OHe⁹⁺ at a bond length of 0.4, lowest π state: bounding the mean square distance from the axis from both sides by a moment bootstrap

An electron moves around two fixed nuclei on the z axis: A, of charge 8, at z = −0.2, and B, of charge 2, at z = 0.2. Its distances are a from A and b from B. E is the lowest level with angular momentum 1 about the z axis. In atomic units, without the constant Coulomb energy between A and B,
  H = −∇²/2 + V, with V = −8/a − 2/b.
Take it as known from a trial state that E ≤ −11.36079. The trial state's other means are not bounds, however. The task is to bound the mean square distance from the axis in the exact state, without a basis set.

Use the prolate spheroidal coordinates λ = 5(a + b)/2 and μ = 5(a − b)/2, and let p = λ² − μ², so that λ ≥ 1, −1 ≤ μ ≤ 1 and V = 30μ/p − 50λ/p. The lowest state is unique and has no nodes beyond those that its symmetry forces, so it is χ times a function of λ and μ, where χ = x + iy. As ∇²χ = 0, ∇²(χf) = χΔf, where Δf = ∇²f + 2∇χ·∇f/χ. Then
  |∇λ|² = 25(λ² − 1)/p, |∇μ|² = 25(1 − μ²)/p, ∇λ·∇μ = 0, Δλ = 100λ/p, Δμ = −100μ/p.
The quantity to bound is the mean of O = −1/25 + λ²/25 + μ²/25 − λ²μ²/25. In the trial state, which comes from a large variational calculation, this mean is about 0.29 (computed).

Let ψ be the lowest state, ⟨X⟩ the mean of X with weight |ψ|², and g = ∇ ln(ψ/χ). For any function f, ⟨f(H − E)⟩ = 0, which after integrating by parts reads
  ⟨f|g|²/2 + f(V − E) − Δf/4⟩ = 0.
For any vector field Y, integrating by parts gives
  ⟨Y·g + div Y/2⟩ = 0,
where div includes the weight |χ|², so that div(h∇v) = ∇h·∇v + hΔv. Here Y and ∇f must stay bounded near the charges, have no jumps, and grow at most like a power, so that no boundary term is left. The bootstrap keeps a few of these identities, forgets that they come from a wave function, and allows any probability distribution of the configuration and of g that satisfies them. The bound is the most extreme mean of any allowed distribution. An identity that this distribution already satisfies can't improve it alone. One that it violates may not either, if other distributions tie with it. To prove a bound, add the identities with multipliers, so that f and Y become sums. Completing the square in g gives
  ⟨f(V − E) − Δf/4 + div Y/2 − |Y|²/(2f)⟩ ≤ 0, provided that f ≥ 0.
As f ≥ 0, this stays true with E raised to −11.36079. Call the function in these brackets U. Then if O + U ≥ C everywhere, ⟨O⟩ ≥ C, and if O − U ≤ C everywhere, ⟨O⟩ ≤ C. “Proved” means that this was verified rigorously for all configurations by Bernstein subdivision. Proved bounds are rounded outwards. Limits are for ε → 0⁺, and a vanishing probability can still add to a mean that is large there. The distributions are rounded, so they meet even the kept identities only to within about 3% of their terms.

Each round scans a list of 26 simple identities for single additions, taking each f with its matching Y. It also looks for groups, by adding all the identities up to some degree and, if they gain, dropping the least useful in turn. It sets aside additions that gain too little, are numerically doubtful, or would bring more than 6 new identities or 14 in all. Of the rest it keeps the one with the largest estimate of ln(old gap/new gap)/(n + 1), even if another has a better bound. Here n is the number of identities added, and the gap is to the trial state's mean of O. Any other additions shown are picked afterwards, and only if their bounds are worse and don't nearly tie. The tests on the distributions also come afterwards, and play no part in the choice.

First the lower bound. Start with (1) and (2):
  (1) f = 1: ⟨|g|²⟩/2 + 30⟨μ/p⟩ − 50⟨λ/p⟩ − E = 0.
  (2) Y = ∇λ: ⟨∇λ·g⟩ + 50⟨λ/p⟩ = 0.
These alone give nothing beyond the range of O itself (computed).

Round 1. Some of the candidate identities:
  (3) Y = μ∇μ: ⟨μ∇μ·g⟩ + 25⟨1/p⟩/2 − 125⟨μ²/p⟩/2 = 0.
  (4) Y = ∇μ: ⟨∇μ·g⟩ − 50⟨μ/p⟩ = 0.
  (5) Y = μ²∇λ: ⟨μ²∇λ·g⟩ + 50⟨λμ²/p⟩ = 0.
  (6) Y = μ²∇μ: ⟨μ²∇μ·g⟩ + 25⟨μ/p⟩ − 75⟨μ³/p⟩ = 0.
  (7) Y = μ∇λ: ⟨μ∇λ·g⟩ + 50⟨λμ/p⟩ = 0.
Adding identities to those kept so far would give (computed):
  (3): no gain (meaning under about 1% of what is left to gain)
  (6): no gain
  (4): no gain
  (7): no gain
  (3), (4), (5) and (6): ⟨O⟩ ≥ 0.134
Keep (3), (4), (5) and (6). Leaving one of them out would give, for example (computed):
  (3), (4) and (5) alone: ⟨O⟩ ≥ 0.123
  (3), (4) and (6) alone: ⟨O⟩ ≥ 0.040
With f = 0.119 and Y = (0.13 − 0.03μ²)∇λ + (0.077 − 0.03μ − 0.006μ²)∇μ, ⟨O⟩ ≥ 0.128 is proved.
One more round was tried, but did not end in a better proved bound.

Now the upper bound. Start with (1) and (2).
No bound is found with these alone, so the search first adds (8) and (9):
  (8) f = λ³: ⟨λ³|g|²⟩/2 + 75⟨λ/p⟩/2 − 225⟨λ³/p⟩/2 − 50⟨λ⁴/p⟩ + 30⟨λ³μ/p⟩ − E⟨λ³⟩ = 0.
  (9) Y = λ³∇λ: ⟨λ³∇λ·g⟩ + 175⟨λ⁴/p⟩/2 − 75⟨λ²/p⟩/2 = 0.
With f = 0.0021λ³ − 0.002 and Y = (0.002 + 0.002λ³)∇λ, ⟨O⟩ ≤ 0.454 is proved.

Round 1. Some of the candidate identities:
  (10) f = μ: ⟨μ|g|²⟩/2 + 25⟨μ/p⟩ − 50⟨λμ/p⟩ + 30⟨μ²/p⟩ − E⟨μ⟩ = 0.
Adding identities to those kept so far would give (computed):
  (5): ⟨O⟩ ≤ 0.389
  (7) and (10): ⟨O⟩ ≤ 0.448
  (4): ⟨O⟩ ≤ 0.446
Keep (5). With f = 0.0019λ³ − 0.0012 and Y = (−0.0059 + 0.009μ² + 0.0018λ³)∇λ, ⟨O⟩ ≤ 0.392 is proved.
The allowed distribution with the largest ⟨O⟩ is about this one (computed), which no wave function has:
  probability 0.829 at λ = 3.7, μ = −0.28 (0.68 from A), with g = −0.905∇λ
  probability 0.11 at λ = 1.04, μ = −0.23 (0.16 from A), with g = 3.63∇λ
  probability 0.057 at λ = 2, μ = −1 (on the axis, 0.20 from A), with g = −1.25∇λ
  probability 0.004 at λ = 1, μ = −0.4 (between A and B, 0.12 from A), with g = 3.8∇λ
  probability 4ε³ at λ = 1/ε + 1, μ = 1 (far away, on the axis, on the side of B), with g = −0.947∇λ

Round 2. Some of the candidate identities, tested on this distribution with E = −11.36079:
  (11) Y = λ∇μ: ⟨λ∇μ·g⟩ − 50⟨λμ/p⟩ = 0.
    Here the left side is 0 + 6.43 ≈ 6.43.
  (4) as above.
    Here the left side is 0 + 3.13 ≈ 3.13.
  (12) Y = λμ∇λ: ⟨λμ∇λ·g⟩ + 125⟨λ²μ/p⟩/2 − 25⟨μ/p⟩/2 = 0.
    Here the left side is 21.5 − 21.1 + 0.8 ≈ 1.2.
  (13) Y = λ∇λ: ⟨λ∇λ·g⟩ + 125⟨λ²/p⟩/2 − 25⟨1/p⟩/2 = 0.
    Here the left side is −67.4 + 64.4 − 2.4 ≈ −5.4.
  (14) Y = λ²∇μ: ⟨λ²∇μ·g⟩ − 50⟨λ²μ/p⟩ = 0.
    Here the left side is 0 + 16.9 ≈ 16.9.
Adding identities to those kept so far would give (computed):
  (11): ⟨O⟩ ≤ 0.355
  (4) and (11): ⟨O⟩ ≤ 0.331
  (12): no gain
  (4): ⟨O⟩ ≤ 0.373
  (13): ⟨O⟩ ≤ 0.384
  (14): ⟨O⟩ ≤ 0.367
Keep (4) and (11). With f = 0.1174 + 0.001616λ³ and Y = (0.0975 + 0.027μ² + 0.00154λ³)∇λ + (0.055 + 0.012λ)∇μ, ⟨O⟩ ≤ 0.333 is proved.
The allowed distribution with the largest ⟨O⟩ is about this one (computed), which no wave function has:
  probability 0.465 at λ = 4.18, μ = −0.17 (0.80 from A), with g = −0.895∇λ − 0.447∇μ
  probability 0.3 at λ = 1.86, μ = 0.04 (0.36 from B), with g = −0.841∇λ − 0.605∇μ
  probability 0.17 at λ = 2.68, μ = −1 (on the axis, 0.34 from A), with g = −1.04∇λ − 0.587∇μ
  probability 0.053 at λ = 2.23, μ = 1 (on the axis, 0.25 from B), with g = −1.05∇λ − 0.604∇μ
  probability 0.012 at λ = 1, μ = −0.74 (between A and B, 0.052 from A), with g = −0.956∇λ − 0.563∇μ
  probability 3ε³ at λ = 1/ε + 1, μ = 0 (far away, in the midplane), with g = −0.953∇λ

Round 3. Some of the candidate identities, tested on this distribution with E = −11.36079:
  (3) as above.
    Here the left side is 0.12 + 2.26 − 3.52 ≈ −1.14.
  (15) f = μ²: ⟨μ²|g|²⟩/2 − 25⟨1/p⟩/2 + 125⟨μ²/p⟩/2 − 50⟨λμ²/p⟩ + 30⟨μ³/p⟩ − E⟨μ²⟩ = 0.
    Here the left side is 3.19 − 2.26 + 3.52 − 6.07 − 0.75 + 2.77 ≈ 0.40.
  (12) as above.
    Here the left side is 15.4 − 13.6 + 0.4 ≈ 2.2.
  (16) Y = λμ∇μ: ⟨λμ∇μ·g⟩ + 25⟨λ/p⟩/2 − 125⟨λμ²/p⟩/2 = 0.
    Here the left side is 0.23 + 5.03 − 7.59 ≈ −2.33.
  (17) f = μ³: ⟨μ³|g|²⟩/2 − 75⟨μ/p⟩/2 + 225⟨μ³/p⟩/2 − 50⟨λμ³/p⟩ + 30⟨μ⁴/p⟩ − E⟨μ³⟩ = 0.
    Here the left side is −1.61 + 1.31 − 2.82 + 2.76 + 1.46 − 1.41 ≈ −0.31.
  (18) f = λμ²: ⟨λμ²|g|²⟩/2 − 25⟨λ/p⟩/2 + 75⟨λμ²/p⟩/2 − 50⟨λ²μ²/p⟩ + 30⟨λμ³/p⟩ − E⟨λμ²⟩ = 0.
    Here the left side is 8.4 − 5.0 + 4.6 − 14.6 − 1.7 + 7.2 ≈ −1.1.
  (13) as above.
    Here the left side is −64.4 + 66.0 − 2.3 ≈ −0.7.
  (19) f = λ: ⟨λ|g|²⟩/2 − 25⟨λ/p⟩ − 50⟨λ²/p⟩ + 30⟨λμ/p⟩ − E⟨λ⟩ = 0.
    Here the left side is 30.7 − 10.1 − 52.8 − 2.3 + 35.1 ≈ 0.6.
Adding identities to those kept so far would give (computed):
  (3), (12), (15), (16), (17) and (18): ⟨O⟩ ≤ 0.299
  (13): no gain
  (13) and (19): ⟨O⟩ ≤ 0.330
  (3): ⟨O⟩ ≤ 0.326
Keep (3), (12), (15), (16), (17) and (18). Leaving one of them out would give, for example (computed):
  (3), (12), (15), (16) and (18) alone: ⟨O⟩ ≤ 0.307
  (3), (12), (15), (16) and (17) alone: ⟨O⟩ ≤ 0.322
With f = 0.3564 + 0.038μ² + 0.001592λ³ − 0.019λμ² + 0.0043μ³ and Y = (0.32395 + 0.0029λμ − 0.0064μ² + 0.001517λ³)∇λ + (0.219 + 0.006λ − 0.06μ + 0.019λμ)∇μ, ⟨O⟩ ≤ 0.2997 is proved.
One more round was tried, but did not end in a better proved bound.

Together, 0.128 ≤ ⟨O⟩ ≤ 0.2997.